The Neumann gap of a polyomino of 24 squares

· · · A · · · ·
· · · B · · · ·
· · · C · · · ·
· · D E · F · ·
· G H I J K L M
· N O P Q R S T
U V W · X · · ·

With ∂ψ/∂n = 0 on the boundary of these 24 unit squares, the continuum −∇² has λ₁ = 0. Bound λ₂. How good are the upper bounds from its area and moments?

Bounds are rounded outwards (lower ones down, upper ones up). Widths and ratios come from the printed bounds.

Let m be the mean of ψ on a square. Over adjacent pairs, Σ(m − m′)² ≤ ∫|∇ψ|², and the variance within the squares is at most ∫|∇ψ|²/π². Adding the variances between and within them gives 1/λ₂ ≤ 1/a + 1/π², where a is the gap of the squares' graph Laplacian.

Dropping DH, NO, OP, PQ, QR, RS, ST and VW leaves a tree. Join every pair of squares by its path. By Cauchy–Schwarz, 24/a is at most the largest total length of the paths through one link.

link | smaller side | sizes | each side's summed distances to it | total length
IJ | FJKLMQRSTX | 10, 14 | 20, 33 | 10×14 + 14×20 + 10×33 = 750
HI | GHNOUVW | 7, 17 | 13, 43 | 7×17 + 17×13 + 7×43 = 641
JK | FKLMRST | 7, 17 | 10, 50 | 7×17 + 17×10 + 7×50 = 639
EI | ABCDE | 5, 19 | 7, 51 | 5×19 + 19×7 + 5×51 = 483
GH | GNUV | 4, 20 | 6, 63 | 4×20 + 20×6 + 4×63 = 452
KL | LMST | 4, 20 | 4, 69 | 4×20 + 20×4 + 4×69 = 436
GN | NUV | 3, 21 | 3, 83 | 3×21 + 21×3 + 3×83 = 375
CE | ABC | 3, 21 | 3, 71 | 3×21 + 21×3 + 3×71 = 339
NV | UV | 2, 22 | 1, 104 | 2×22 + 22×1 + 2×104 = 274
BC | AB | 2, 22 | 1, 92 | 2×22 + 22×1 + 2×92 = 250
LM | MT | 2, 22 | 1, 90 | 2×22 + 22×1 + 2×90 = 246
HO | OW | 2, 22 | 1, 70 | 2×22 + 22×1 + 2×70 = 206
JQ | QX | 2, 22 | 1, 64 | 2×22 + 22×1 + 2×64 = 194
UV | U | 1, 23 | 0, 126 | 23 + 126 = 149
AB | A | 1, 23 | 0, 114 | 23 + 114 = 137
MT | T | 1, 23 | 0, 112 | 23 + 112 = 135
LS | S | 1, 23 | 0, 92 | 23 + 92 = 115
OW | W | 1, 23 | 0, 92 | 23 + 92 = 115
QX | X | 1, 23 | 0, 86 | 23 + 86 = 109
DE | D | 1, 23 | 0, 76 | 23 + 76 = 99
FK | F | 1, 23 | 0, 76 | 23 + 76 = 99
KR | R | 1, 23 | 0, 76 | 23 + 76 = 99
IP | P | 1, 23 | 0, 62 | 23 + 62 = 85

So a ≥ 4/125 and λ₂ ≥ 0.0318. The full Laplacian has the diagonal (1, 2, 2, 2, 3, 1, 2, 4, 4, 3, 4, 3, 2, 3, 4, 3, 4, 3, 3, 2, 1, 3, 2, 1). With 0.115 taken off it, the pivots are 0.885, 0.755, 0.561, 1.89, 0.571, 0.885, 1.89, 2.33, 0.535, 1.02, 1.77, 2.32, 1.45, 0.728, −24.6, 7.72, 3.89, 2.14, 1.69, 0.157, 0.885, 1.25, 0.550, 0.029. Only O's is negative, so a > 0.115 and λ₂ ≥ 0.113. From above, try a bilinear ψ with these corner values:

  ·   ·   ·  20  20   ·   ·   ·   ·
  ·   ·   ·  19  19   ·   ·   ·   ·
  ·   ·   ·  15  15   ·   ·   ·   ·
  ·   ·   6   8   9 −11 −10   ·   ·
  ·   6   6   5   1  −8 −11 −15 −16
  ·   6   5   3  −2  −7 −12 −15 −16
  7   6   5   3  −3  −7 −12 −15 −16
  7   6   5   5  −6  −5   ·   ·   ·

Summed from A to X, ∫|∇ψ|² = (6 + 96 + 256 + 24 + 220 + 28 + 4 + 28 + 160 + 316 + 100 + 76 + 6 + 6 + 24 + 184 + 124 + 150 + 54 + 6 + 6 + 6 + 16 + 40)/6 = 968/3, ∫ψ² = (13692 + 10452 + 5098 + 1416 + 1294 + 3610 + 1192 + 826 + 190 + 730 + 3298 + 6358 + 8652 + 1092 + 588 + 94 + 874 + 3324 + 6588 + 8652 + 1524 + 1092 + 736 + 1006)/36 = 41189/18 and ∫ψ = −2. Without its mean, ψ gives λ₂ ≤ 0.142. On triangles of diameter h, Crouzeix–Raviart elements with Liu's correction, and conforming linear ones, give these lower and upper bounds:

h | edges | lower | upper | width/upper | time
1 | 161 | 0.119 | 0.143 | 17% | 8 ms
1/2 | 610 | 0.1262 | 0.1352 | 6.7% | 20 ms
1/4 | 2372 | 0.1289 | 0.1325 | 2.7% | 40 ms
1/8 | 9352 | 0.1299 | 0.1314 | 1.1% | 0.4 s (also bounding λ₃ to λ₆)

From the picture's lower left corner, the centroid is (47/12, 19/8), the variances of x and y are 527/144 and 151/64, and their covariance is 7/32. So 4x + y, less its mean, gives λ₂ ≤ 0.272, which is 2.1 times the table's 0.1314. The disc of equal area (Szegő–Weinberger) gives 1.8412²π/24 ≤ 0.444, or 3.4 times.